Proving Temple's hypothesis for ¹Σ⁺, ³Σ⁺ and ³Π in CHeH⁷⁺ (line with spacings R and 2R, R = 0.8 bohr)

Two electrons move in the continuum around fixed nuclei: He, C and H lie on a line in that order, with spacings R and 2R, where R = 0.8. In atomic units Ĥ = h₁ + h₂ + 1/r₁₂, with h = −∇²/2 − 2/r_He − 6/r_C − 1/r_H. Energies omit the nuclear repulsion, 12/0.8 + 6/1.6 + 2/2.4 ≈ 19.583. The point group is C∞v, of whose rotations about the z axis only multiples of 45° are used to sort the states. In each of the sectors ¹Σ⁺ (totally symmetric), ³Σ⁺ and ³Π (transforming like x), the levels are E₀ ≤ E₁ ≤ …, with each multiplet counted once. How much repulsion must a bound on E₁ keep for Temple's inequality to bound E₀?

Bounds are rounded outwards (lower ones and ρ down, upper ones up). Gaps and widths come from the printed numbers, and the gaps are rounded up.

For a normalized ψ of K symmetrized correlated Gaussians, λ = ⟨Ĥ⟩ is an upper bound and r = (Ĥ − λ)ψ is the residual. If λ < ρ ≤ E₁, then (Ĥ − E₀)(Ĥ − ρ) ≥ 0, which gives Temple's E₀ ≥ λ − ‖r‖²/(ρ − λ). Even with half its kinetic energy, h is certified to stay above −42. So with T the electrons' kinetic energy and any s > 0, Ĥ + c ≥ (T + s)/2 for c = 84 + s/2. Dividing the product by Ĥ + c discounts the residual's short wavelengths, and gives the weighted bound E₀ ≥ λ − μ(ρ + c)/(ρ − λ) for a certified μ ≥ 2⟨r|(T + s)⁻¹|r⟩. Both norms are rounded up far enough to cover the rounding of λ.

The states of h below −3.4 are counted by the eigenvalues above 1 of its Birman–Schwinger kernel. Expanding that in 1518 Sturmians, with a bound on the rest, shows that eigenvalue number 15 is at most 0.923, so there are only 14: 6×σ + 3×π + δ. Gaussian orbitals |i⟩ approximate those, and 6×σ + 3×π + δ more, marked °, allow for correlation. Bounds on their residuals prove h ≥ Σ eᵢ|i⟩⟨i| − 3.4(1 − P), where P projects on all 28. These are the main ones used below, with their radius about the centre of charge, their mean inverse distance from each kind of centre (which shows where they sit) and their e:

orbital | √⟨r²⟩ | ⟨1/r_He⟩ | ⟨1/r_C⟩ | ⟨1/r_H⟩ | e
1σ | 0.290 | 1.27 | 5.99 | 0.62 | −21.143
2σ | 0.846 | 2.57 | 1.62 | 0.47 | −9.081
1π | 0.827 | 1.09 | 1.62 | 0.57 | −7.138
3σ | 0.982 | 0.76 | 1.57 | 0.85 | −6.813
4σ | 1.3 | 1.11 | 1.00 | 0.83 | −4.683
5σ | 1.7 | 0.95 | 0.91 | 0.71 | −4.202
2π | 1.4 | 0.91 | 0.88 | 0.57 | −4.143
6σ | 1.9 | 0.66 | 0.84 | 0.78 | −3.722
3π | 1.8 | 0.62 | 0.81 | 0.51 | −3.628
8σ° | 1.5 | 1.11 | 1.17 | 0.73 | −1.676
9σ° | 1.4 | 2.21 | 1.27 | 0.52 | −1.146
11σ° | 0.62 | 1.59 | 4.05 | 0.61 | 7.926

Without repulsion a configuration has its bare energy, the sum of its e. A state with an electron outside P is only known to lie above −21.143 − 3.4 = −24.543, a ceiling on every bound from these orbitals. Bazley's projection restores part of the repulsion: by Cauchy–Schwarz, 1/r₁₂ is at least the operator that is (Q r₁₂ Q)⁻¹ on a set Q of configurations and 0 elsewhere, so that replacement lowers every level. A bound is set either by an eigenvalue of the matrix inside Q or by something left outside. Q starts from the lowest two configurations. Each later step adds the lowest one outside if that holds the bound down, and otherwise the one that gains most at that step. The first few give a certificate: with their bare energies D on a diagonal and a rounded matrix M ≥ Q r₁₂ Q, completing squares in D + M⁻¹ − x leaves as many negative ones as there are eigenvalues below x. That is done with the exact M⁻¹ and shown rounded, without terms under 0.0005, and rounding M and x can leave it a little below the table's row for the same configurations. The conclusions use each table's last row, and not these short certificates. Each table also shows how far below λ the two bounds on E₀ fall with that ρ, rounded up.

¹Σ⁺ has 12·13/2 (σ⊗σ) + 6·7/2 (π⊗π) + 2·3/2 (δ⊗δ) = 102 configurations. With K = 128 (6.4 s), λ = −38.7003782, ‖r‖² = 6.48, s = 20, c = 94 and μ = 4.98×10⁻⁶.

added to Q | its bare energy | ρ set by | ρ | ρ − λ | Temple gap | weighted gap
nothing |  | 1σ 2σ | −30.224 | 8.4763782 | 0.765 | 0.0000375
(1σ)² | −21.143 − 21.143 = −42.286 | 1σ 2σ | −30.224 | 8.4763782 | 0.765 | 0.0000375
1σ 2σ | −21.143 − 9.081 = −30.224 | Q's matrix | −28.956 | 9.7443782 | 0.665 | 0.0000333
1σ 5σ | −21.143 − 4.202 = −25.345 | Q's matrix | −28.911 | 9.7893782 | 0.662 | 0.0000332
1σ 9σ° | −21.143 − 1.146 = −22.289 | Q's matrix | −28.889 | 9.8113782 | 0.661 | 0.0000331
1σ 8σ° | −21.143 − 1.676 = −22.819 | Q's matrix | −28.865 | 9.8353782 | 0.659 | 0.0000330
1σ 11σ° | −21.143 + 7.926 = −13.217 | Q's matrix | −28.836 | 9.8643782 | 0.657 | 0.0000329
all 102 |  | Q's matrix | −28.718 | 9.9823782 | 0.650 | 0.0000326

Dropping the repulsion already gives ρ > λ. For the first three, with x = −28.913:

rows of M | rows of M⁻¹, to four decimals | diagonal of D + M⁻¹ − x
0.367  −0.069  −0.011 | 2.7740  0.2528  0.0554 | −10.5990
−0.069  0.806  −0.223 | 0.2528  1.3145  0.1886 | 0.0035
−0.011  −0.223  1.569 | 0.0554  0.1886  0.6645 | 4.2325

The quadratic form is about −10.599(v₁ − 0.024v₂ − 0.005v₃)² + 4.233(v₃ + 0.045v₂)² + 0.0010v₂². Outside Q nothing is below 1σ 3σ at −27.956, so E₁ ≥ −28.913, against the table's −28.911.

³Σ⁺ has 12·11/2 (σ⊗σ) + 6·5/2 (π⊗π) + 2·1/2 (δ⊗δ) = 82 configurations. With K = 256 (28 s), λ = −28.890849, ‖r‖² = 4.56, s = 20, c = 94 and μ = 1.08×10⁻⁵.

added to Q | its bare energy | ρ set by | ρ | ρ − λ | Temple gap | weighted gap
nothing |  | 1σ 3σ | −27.956 | 0.934849 | 4.88 | 0.000763
1σ 2σ | −21.143 − 9.081 = −30.224 | 1σ 3σ | −27.956 | 0.934849 | 4.88 | 0.000763
1σ 3σ | −21.143 − 6.813 = −27.956 | Q's matrix | −26.912 | 1.978849 | 2.31 | 0.000367
1σ 6σ | −21.143 − 3.722 = −24.865 | Q's matrix | −26.876 | 2.014849 | 2.27 | 0.000360
1σ 8σ° | −21.143 − 1.676 = −22.819 | Q's matrix | −26.861 | 2.029849 | 2.25 | 0.000358
1σ 5σ | −21.143 − 4.202 = −25.345 | Q's matrix | −26.849 | 2.041849 | 2.24 | 0.000356
1σ 9σ° | −21.143 − 1.146 = −22.289 | Q's matrix | −26.839 | 2.051849 | 2.23 | 0.000354
all 82 |  | Q's matrix | −26.776 | 2.114849 | 2.16 | 0.000344

Dropping the repulsion already gives ρ > λ. For the first three, with x = −26.878:

rows of M | rows of M⁻¹, to four decimals | diagonal of D + M⁻¹ − x
0.850  −0.043  0.060 | 1.1810  0.0435  −0.0326 | −2.1650
−0.043  0.962  −0.274 | 0.0435  1.0879  0.1633 | 0.0099
0.060  −0.274  1.810 | −0.0326  0.1633  0.5783 | 2.5913

The quadratic form is about 2.591(v₃ − 0.013v₁ + 0.063v₂)² − 2.165(v₁ − 0.021v₂)² + 0.0006v₂². Outside Q nothing is below 1σ 4σ at −25.826, so E₁ ≥ −26.878, against the table's −26.876.

³Π has 12·6 (σ⊗π) + 6·2 (π⊗δ) = 84 configurations. With K = 256 (41 s), λ = −26.895006, ‖r‖² = 6.04, s = 20, c = 94 and μ = 1.91×10⁻⁵. This ψ also reaches ³Φ, which Bazley's bound puts above −24.543.

added to Q | its bare energy | ρ set by | ρ | ρ − λ | Temple gap | weighted gap
nothing |  | 1σ 2π | −25.286 | 1.609006 | 3.76 | 0.000816
1σ 1π | −21.143 − 7.138 = −28.281 | 1σ 2π | −25.286 | 1.609006 | 3.76 | 0.000816
1σ 2π | −21.143 − 4.143 = −25.286 | 1σ 3π | −24.771 | 2.124006 | 2.85 | 0.000623
1σ 3π | −21.143 − 3.628 = −24.771 | ceiling | −24.543 | 2.352006 | 2.57 | 0.000565

Dropping the repulsion already gives ρ > λ. For the first three, with x = −24.54:

rows of M | rows of M⁻¹, to four decimals | diagonal of D + M⁻¹ − x
0.830  −0.050  −0.242 | 1.2590  0.0466  0.1761 | −2.4820
−0.050  1.343  0.002 | 0.0466  0.7463  0.0057 | 0.0003
−0.242  0.002  1.730 | 0.1761  0.0057  0.6027 | 0.3717

The quadratic form is about −2.482(v₁ − 0.019v₂ − 0.071v₃)² + 0.384(v₃ + 0.023v₂)² + 0.0010v₂². Outside Q nothing is below the ceiling at −24.543, so E₁ ≥ −24.543.

Below, E₀ is enclosed by λ and the smallest gap. Separate Ritz calculations bound E₁ from above. The width of E₀'s enclosure is given relative to the ionization energy (the ion's ground energy, from a separate trial function, less this level's upper bound: −21.142 + 38.700 = 17.558 for ¹Σ⁺, −21.142 + 28.890 = 7.748 for ³Σ⁺, −21.142 + 26.895 = 5.753 for ³Π).

sector | leading configurations of E₀ → E₁ (uncertified) | E₀ | width | E₁ | E₁ − E₀
¹Σ⁺ | (1σ)² (99%) → 1σ 2σ (98%) | [−38.7004108, −38.7003782] | 0.00019% | [−28.718, −28.665] | [9.982, 10.036]
³Σ⁺ | 1σ 2σ (99%) → 1σ 3σ (98%) | [−28.891193, −28.890849] | 0.0044% | [−26.776, −26.764] | [2.114, 2.128]
³Π | 1σ 1π (98%) → not identified | [−26.895571, −26.895006] | 0.0098% | [−24.543, −24.430] | [2.352, 2.466]

The second Ritz value of ψ's Gaussians, −28.598 in ¹Σ⁺ and −24.423 in ³Π, is above E₁ and would be a false ρ. The lowest triplet is ³Σ⁺, as the same methods give ³Π ≥ −26.895571 and at least −24.543 in every other sector.